Two-electron density-matrix bounds for quartet OsCH₂⁺, (9e, 8o)

The model geometry, chosen for the quartet, is planar C2v, with these bond lengths in Å: Os–C 1.83; each C–H 1.12. Angle: H1–C–H2 117°. H is the Coulomb Hamiltonian of 9 electrons in the 8 natural orbitals of a ⁴A₂ CASSCF/def2-SVP (core potential on Os) solution, with 7 inner orbitals (4 a₁, 1 b₁, 2 b₂) kept full. This finite model is defined by its integrals in double precision, and its lower bounds say nothing about the continuum.

Orbitals (C2v labels; main atomic weights):
1 (b₂): Os 5d
2 (a₁): σ(Os–C); C 2p 47%, Os 5d 32%
3 (b₁): π(Os–C); Os 5d 67%, C 2p 33%
4 (a₁), 5 (a₂): Os 5d
6 (a₁): on Os; Os 6s 47%, Os 5d 46%
7 (b₁): π*(Os–C); C 2p 65%, Os 5d 32%
8 (a₁): σ*(Os–C); Os 6s 36%, Os 5d 23%, C 2p 21%

The determinant Φ with occupations |22211100⟩ and unpaired spins up lies at −128.5031 hartree. E is H's lowest quartet eigenvalue, in millihartree (mEh) from there, and −E will be called the correlation energy. How closely does each positivity condition bound E, and what does it forbid?

Energy bounds are rounded outwards (lower ones down, upper ones up). The gaps and percentages that follow come from the printed numbers, and are rounded down where marked ≥.

⟨H⟩ is linear in the one- and two-electron density matrices (the moments), so its minimum under conditions that every state obeys is a lower bound, here certified in interval arithmetic. The minimizing moments are called the optimum. With annihilators a, occupations n = a†a and their total N, ⟨B†B⟩ ≥ 0 for any linear combination B of monomials aa (D), a†a† (Q) or a†a (G). For aaa (T1) or a†aa (T2), the three-electron terms cancel in ⟨B†B + BB†⟩ ≥ 0. With S_z = S = 3/2, the sum rules are ⟨X(N↑ − 6)⟩ = ⟨X(N↓ − 3)⟩ = ⟨XS₊⟩ = 0 for X = 1 or a†a. They fix 15 ↑↑, 18 ↑↓ and 3 ↓↓ electron pairs, and 1, 10 and 10 hole pairs. The 840 distinct moments fill blocks of these sizes.
operators | A₁ | A₂ | B₁ | B₂
D, Q, ΔS_z = 0 | 22 | 12 | 18 | 12
D, Q, ΔS_z = ±1 | 7 | 6 | 9 | 6
G, ΔS_z = 0 | 44 | 24 | 36 | 24
G, ΔS_z = ±1 | 22 | 12 | 18 | 12
T1, ΔS_z = ±1/2 | 58 | 52 | 62 | 52
T1, ΔS_z = ±3/2 | 10 | 15 | 16 | 15
T2, ΔS_z = ±1/2 | 206 | 164 | 202 | 164
T2, ΔS_z = ±3/2 | 58 | 52 | 62 | 52

H couples Φ by V = 142 mEh to a function with occupations |22011120⟩ that lies Δ = 523 above it, so those two alone reach about Δ/2 − √(V² + Δ²/4) = −36. Full CI (344 ⁴A₂ functions) gives a state Ψ with the leading weights |22211100⟩ 0.886, |22011120⟩ 0.038, |22111110⟩ 0.028, |21111111⟩ 0.021, |20211102⟩ 0.0084, |12122100⟩ 0.0054 and occupations 1.991, 1.948, 1.860, 1.006, 1.006, 1.003, 0.137, 0.049. Another quartet lies only about 10 mEh higher, so an optimum may resemble a mixture of states more than Ψ. Ψ proves E ≤ −87.495 and is numerically exact, so a lower bound's gap to that is its own slack. Among cheaper upper bounds, CISD (81 functions) gives −82.2, CISDT (221 functions) gives −84.2 and CISDTQ (324 functions) gives −87.472, with excitations counted by orbital occupations.

In the ladder, Pauli caps each spin orbital at one electron. An eigenvalue is the least value of a condition's mean square over B with coefficients of norm 1, and the last column has those below −10⁻⁵ of the next two conditions, at each optimum.
conditions | E ≥ | gap | gap over −E | seconds | eigenvalues
D | −3016 | 2928.505 | 3347% | 0.8 | Q −3.4, G −16
D+Pauli | −2029 | 1941.505 | 2219% | 0.7 | Q −1.0, G −5.4
DQ | −390 | 302.505 | 346% | 0.8 | G −0.95, T1 −0.38
DG | −100.29 | 12.795 | 15% | 1.1 | Q −0.034, T1 −0.032
DQG | −96.47 | 8.975 | 10% | 1.3 | T1 −0.015, T2 −0.021
DQG+T1 | −91.22 | 3.725 | 4.3% | 2.5 | T2 −0.0095
DQG+T2 | −88.223 | 0.728 | 0.83% | 15 | T1 −0.0012
DQG+T1+T2 | −88.174 | 0.679 | 0.78% | 15 | –

D alone lets orbital 4 [Os 5d] hold 3.96 electrons, and Pauli closes 34% of the D gap.

The D+Pauli optimum violates Q, for example on orbitals 4, 5 [Os 5d]. For B = a†₄↑a†₅↑, B†B = (1−n₄↑)(1−n₅↑) = 1 − n₄↑ − n₅↑ + n₄↑n₅↑ has the rounded mean 0.000 in Ψ, but −0.893 in that optimum. In all, Q closes 84% of the D+Pauli gap. Imposing this inequality alone gives E ≥ −2024, or 0.3% of the gain from Q. All of Q on these 2 orbitals gives E ≥ −1999, or 1.8% of that gain.

The DQ optimum violates G, for example on orbitals 1, 5 [Os 5d], 6 [on Os] and 7 [π*(Os–C)]. Take B₁ = a†₇↑a₆↓ and B₂ = a†₁↑a₅↓.
rounded mean of | Ψ | DQ
B₁†B₁ = n₆↓(1−n₇↑) = n₆↓ − n₆↓n₇↑ | 0.002 | 0.091
B₂†B₂ = (1−n₁↑)n₅↓ = n₅↓ − n₁↑n₅↓ | 0.000 | −0.038
B₁†B₂ = a†₆↓a₇↑a†₁↑a₅↓ = a†₁↑a†₆↓a₇↑a₅↓ | 0.000 | 0.162
The last column's −0.038 for B₂ is already impossible, and the cross term makes it worse. For B = B₁ − B₂, ⟨B†B⟩ = 0.091 − 0.038 − 2×0.162 = −0.271, against 0.002 in Ψ. In all, G closes 97% of the DQ gap. Imposing this 2×2 block alone gains next to nothing. All of G on these 4 orbitals gives E ≥ −387, or 1.0% of the gain from G.

The DG optimum violates Q, for example on orbitals 1 [Os 5d], 3 [π(Os–C)] and 7 [π*(Os–C)]. Take B₁ = a†₇↑a†₇↓, B₂ = a†₃↑a†₃↓ and B₃ = a†₁↑a†₁↓.
rounded mean of | Ψ | DG
B₁†B₁ = (1−n₇↑)(1−n₇↓) = 1 − n₇↑ − n₇↓ + n₇↑n₇↓ | 0.905 | 0.879
B₂†B₂ = (1−n₃↑)(1−n₃↓) = 1 − n₃↑ − n₃↓ + n₃↑n₃↓ | 0.041 | 0.048
B₃†B₃ = (1−n₁↑)(1−n₁↓) = 1 − n₁↑ − n₁↓ + n₁↑n₁↓ | 0.001 | 0.005
B₁†B₂ = a₇↓a₇↑a†₃↑a†₃↓ = a†₃↑a†₃↓a₇↓a₇↑ | −0.189 | −0.209
B₁†B₃ = a₇↓a₇↑a†₁↑a†₁↓ = a†₁↑a†₁↓a₇↓a₇↑ | −0.011 | −0.044
B₂†B₃ = a₃↓a₃↑a†₁↑a†₁↓ = a†₁↑a†₁↓a₃↓a₃↑ | 0.003 | −0.006
For B = B₁ + 3B₂ + 3B₃, the last column gives ⟨B†B⟩ = 0.879 + 9×0.048 + 9×0.005 − 6×0.209 − 6×0.044 − 18×0.006 = −0.270, against 0.137 in Ψ. In all, Q closes 30% of the DG gap. Imposing this 3×3 block alone gives E ≥ −100.05, or 6.3% of the gain from Q. All of Q on these 3 orbitals gives E ≥ −99.91, or 9.9% of that gain.

The DQG optimum violates T1, for example on orbitals 1 [Os 5d], 2 [σ(Os–C)] and 8 [σ*(Os–C)]. For B = a₈↑a₂↑a₁↓ (braces are anticommutators), {B†, B} = n₁↓n₂↑n₈↑ + (1−n₁↓)(1−n₂↑)(1−n₈↑) = 1 − n₁↓ − n₂↑ − n₈↑ + n₁↓n₂↑ + n₁↓n₈↑ + n₂↑n₈↑ has the mean 0.003 in Ψ, but −0.009 in that optimum. In all, T1 closes 58% of the DQG gap. Imposing this inequality alone gives E ≥ −96.39, or 1.5% of the gain from T1. All of T1 on these 3 orbitals gives E ≥ −96.25, or 4.2% of that gain.

The DQG optimum violates T2, for example on orbitals 2 [σ(Os–C)], 5 [Os 5d] and 8 [σ*(Os–C)]. For B = a†₅↓a₈↑a₂↑, {B†, B} = n₂↑(1−n₅↓)n₈↑ + (1−n₂↑)n₅↓(1−n₈↑) = n₅↓ − n₂↑n₅↓ + n₂↑n₈↑ − n₅↓n₈↑ has the mean 0.003 in Ψ, but −0.004 in that optimum. In all, T2 closes 92% of the DQG gap. Imposing this inequality alone gains next to nothing. All of T2 on these 3 orbitals gives E ≥ −96.43, or 0.5% of the gain from T2.

T2 closes 82% of the DQG+T1 gap. Its eigenvalue −0.0095 at that optimum belongs to B = 0.49 n₃↓a₇↓ + 0.27 n₇↑a₃↓ + 0.25 a†₇↑a₃↓a₃↑ − 0.24 n₁↓a₇↓ − 0.23 n₇↑a₇↓ + …

The optima's moments, here and above, are uncertified. In this selection, n with no arrow counts both spins, and S is an orbital's spin.
rounded mean of | Ψ | DQG+T1+T2 | DQG+T1 | DQG | DQ
n₁ | 1.991 | 1.982 | 1.935 | 1.879 | 1.340
n₂ | 1.948 | 1.946 | 1.943 | 1.939 | 1.592
n₃ | 1.860 | 1.859 | 1.855 | 1.840 | 1.511
n₄ | 1.006 | 1.009 | 1.026 | 1.042 | 1.273
n₅ | 1.006 | 1.011 | 1.029 | 1.064 | 1.167
n₆ | 1.003 | 1.004 | 1.008 | 1.013 | 1.236
n₇ | 0.137 | 0.138 | 0.149 | 0.166 | 0.535
n₈ | 0.049 | 0.051 | 0.055 | 0.058 | 0.345
a†₇↑a†₇↓a₃↓a₃↑ | −0.189 | −0.189 | −0.195 | −0.200 | −0.372
a†₈↑a†₈↓a₂↓a₂↑ | −0.098 | −0.100 | −0.103 | −0.116 | −0.256
a†₇↑a†₇↓a₂↓a₂↑ | −0.028 | −0.027 | −0.025 | −0.035 | 0.016
S₄·S₅ | 0.248 | 0.246 | 0.238 | 0.225 | 0.112
S₅·S₆ | 0.247 | 0.246 | 0.240 | 0.230 | 0.106

So −88.174 ≤ E ≤ −87.495. CISD provably holds at least 82.2/96.47 ≥ 85.2% of the correlation energy by DQG, and 82.2/88.174 ≥ 93.2% by DQG+T1+T2.